Casimir inequalities for a spin-(½, ½, 1, 1, ½) Heisenberg branched chain with five sites and two pendant spins per cell

Each cell n ∈ ℤ has spins aₙ, bₙ, cₙ, dₙ and fₙ of lengths ½, ½, 1, 1 and ½ (ħ = 1), and

H = Σₙ [aₙ·bₙ + bₙ·cₙ + bₙ·fₙ + fₙ·bₙ₊₁ + cₙ·dₙ].

Bound the ground-state energy per cell, e, in exact rationals by adding angular momenta.

Bounds and percentage ranges are rounded outwards (lower ends down, upper ends up), but a fraction's decimal after ≈ is rounded to the nearest. The gap and percentages come from the printed bounds.

Averaged over n, let x = ⟨aₙ·bₙ⟩, y = ⟨bₙ·cₙ⟩, z = ⟨bₙ·fₙ + fₙ·bₙ₊₁⟩/2 and u = ⟨cₙ·dₙ⟩, so that e = x + y + 2z + u. A block here is two groups of spins, with one coupling inside each and one between them. The pairs in a group of total length A add up to [A(A + 1) − Σs(s + 1)]/2, and groups of lengths A ≥ B have a scalar product in [−B(A + 1), AB]. A block's lowest level, averaged over its images under the lattice's symmetries, is a linear inequality on the means, and a linear program combines these.

Single bonds give x ≥ −3/4, y ≥ −1, z ≥ −3/4 and u ≥ −2, so e ≥ −3/4 − 1 − 3/2 − 2 = −21/4 = −5.25.

Blocks of three spins:
- b₂·(f₁ + a₂) ≥ −½×(1 + 1), so x + z ≥ −1 (the last optimum had −3/2).
- c₁·(b₁ + d₁) ≥ −1×(3/2 + 1), so y + u ≥ −5/2 (was −3).
- f₁·(b₁ + b₂) ≥ −½×(1 + 1), so z ≥ −1/2 (was −3/4).
Then e = (x + z) + (y + u) + z ≥ −1 − 5/2 − 1/2 = −4. An optimal point is x = −1/2, y = −3/4, z = −1/2, u = −7/4.

Blocks of four spins:
- b₂·(f₁ + a₂ + f₂) ≥ −½×(3/2 + 1), so x + 2z ≥ −5/4 (was −3/2).
Then e = (x + 2z) + (y + u) ≥ −5/4 − 5/2 = −15/4 = −3.75. An optimal point is x = −3/4, y = −1/2, z = −1/4, u = −2. Such blocks of five or six gain nothing in x, y, z and u alone.

All two-group blocks of up to six among seven consecutive spins (ordered a₁, b₁, c₁, d₁, f₁, a₂, …), with 23 unknowns, stay at −15/4.

From above, take products of blocks in which two groups at full length are coupled to their least total spin. The projection theorem gives the moments, and a bond between blocks has their product. Periods of 1 and 2 cells were searched.
- Single spins, repeated every cell: point a₁, c₁, f₁ up and b₁, d₁ down. Then x = −1/4, y = −1/2, z = −1/4 and u = −1, so e ≤ −9/4 = −2.25.
- Pairs, repeated every cell: couple c₁ with d₁ to a singlet, so that ⟨c₁·d₁⟩ = −2; point a₁, f₁ up and b₁ down. Then x = −1/4, y = 0, z = −1/4 and u = −2, so e ≤ −11/4 = −2.75.
- Up to five spins, repeated every two cells: couple a₁ + c₁ (spin 3/2) with b₁ + d₁ (spin 3/2) to a singlet, so that, for example, ⟨a₁·b₁⟩ = −5/12, ⟨a₁·d₁⟩ = −5/6 and ⟨c₁·d₁⟩ = −5/3; couple f₁ + a₂ + f₂ (spin 3/2) with b₂ to total spin 1, pointing up, so that, for example, ⟨f₁·b₂⟩ = −5/12, ⟨fᶻ₁⟩ = 5/12 and ⟨bᶻ₂⟩ = −1/4; couple c₂ with d₂ to a singlet, so that ⟨c₂·d₂⟩ = −2. Then x = −5/12, y = (−5/6 + 0)/2 = −5/12, z = (−2×5/12 + 2×0)/4 = −5/24 and u = (−5/3 − 2)/2 = −11/6, so e ≤ −37/12 ≈ −3.0833.

Numerically, locally translation-invariant density matrices on 9 spins certify e ≥ −3.469 (0.9 s for the best cluster tried), and a matrix-product state of bond dimension 32 certifies e ≤ −3.443 (0.9 s). The gap between the rational bounds −15/4 and −37/12 is 0.667, about 19% of |e| ≈ 3.443. By the numerical bounds, the rational lower bound's own error is 42 to 47% of that gap.

The matrix-product state has x = −0.425, y = −0.481, z = −0.330 and u = −1.877 (uncertified). Its excess over −15/4 is the sum of each inequality's slack times its multiplier:

inequality | slack | multiplier | product
x + 2z ≥ −5/4 | 0.165 | 1 | 0.165
y + u ≥ −5/2 | 0.142 | 1 | 0.142

These products, from the rounded means, add up to 0.307.